A stack of three layers of electrons and holes

Fermions with the Coulomb interaction fill parallel planes, each with density 1/(πr_s²) and a neutralizing background in that plane, with no tunnelling. In Hartree units, we bound the ground-state energy per particle, ε, for d = 1, 2 and 4.

Layer | Height z | Charge | r_s | Flavours | Principal masses
1 | 0 | −1 | 2 | 6 | 1
2 | d | 1 | 3 | 1 | 1
3 | 2d | 1 | 1.5 | 4 | 2, 4

Bounds on ε are rounded outwards (lower ones down, upper ones up). Gaps and the trial's gain come from the printed numbers.

A layer with ν flavours has kinetic energy at least t = 1/(ν m r_s²), and its Fermi sea has the exchange energy −8/(3π√ν r_s), with m the masses' geometric mean and exchange reduced by the ellipse. From above, each layer is independently a sea, a polarized sea or a crystal (a polarized determinant of Gaussians on a triangular lattice). Let x be its share of the particles.

Layer | Share x | t | Exchange | Best state | Kinetic | Potential
1 | 9/29 | 0.0417 | −0.173 | polarized | 0.2500 | −0.4244
2 | 4/29 | 0.1111 | −0.283 | sea | 0.1111 | −0.2829
3 | 16/29 | 0.0393 | −0.281 | polarized | 0.1571 | −0.5617
So Σxt = 0.0499 and ε ≤ −0.301.

From below (Onsager, Lieb–Narnhofer), smear each charge of layer i, and its background, over a ball of radius Rᵢ, and let zᵢⱼ be the layers' distances. By Newton's theorem that can only lower repulsion, and leaves attraction alone if Rᵢ + Rⱼ ≤ zᵢⱼ. The smeared energy is positive, once the self-energies 3x/(5R) are added. A sheet's potential is −2πn|z|, so unsmearing the backgrounds costs xᵢ⟨|zᵢⱼ + h − h′| − zᵢⱼ⟩/r_s,j² for each ordered pair of layers, h and h′ being heights in their balls. Within a layer that's 18xR/(35r_s²). For hollow shells 3/5 and 18/35 become 1/2 and 2/3.

d = 1 | 1 | 2 | 3
R | 0.59 | 0.41 | 1.41
R/r_s | 0.30 | 0.14 | 0.94
self-energy | 0.3156 | 0.2019 | 0.2348
own background | 0.0235 | 0.0032 | 0.1778
Opposite charges about touch for 1–2 (0.59 + 0.41 ≤ 1) and 1–3 (0.59 + 1.41 ≤ 2). The overlap 2–3 (0.41 + 1.41 > 1) costs 0.0030. So ε ≥ 0.0499 − 0.7523 − 0.2045 − 0.0030, which certifies −0.910.

d = 2 | 1 | 2 | 3
R | 1.14 | 0.86 | 1.62
R/r_s | 0.57 | 0.29 | 1.1
self-energy | 0.1633 | 0.0962 | 0.2043
own background | 0.0455 | 0.0068 | 0.2043
Opposite charges about touch for 1–2 (1.14 + 0.86 ≤ 2). The overlap 2–3 costs less than 0.0001. So ε ≥ 0.0499 − 0.4638 − 0.2566 − 0.0001, which certifies −0.671.

d = 4 | 1 | 2 | 3
R | 1.91 | 2.09 | 1.62
R/r_s | 0.96 | 0.70 | 1.1
self-energy | 0.0975 | 0.0396 | 0.2043
own background | 0.0762 | 0.0165 | 0.2043
Opposite charges about touch for 1–2 (1.91 + 2.09 ≤ 4). No two layers' balls overlap. So ε ≥ 0.0499 − 0.3414 − 0.2970, which certifies −0.589.

ε ≥ | d = 1 | d = 2 | d = 4
equal shells | −1.063 (R = 0.5) | −0.676 (R = 1) | −0.622 (R = 1.49)
unequal shells | −0.847 | −0.659 | −0.608
unequal balls | −0.910 | −0.671 | −0.589
best gap/0.351, the trial's gain over Σxt | 156% | 102% | 82%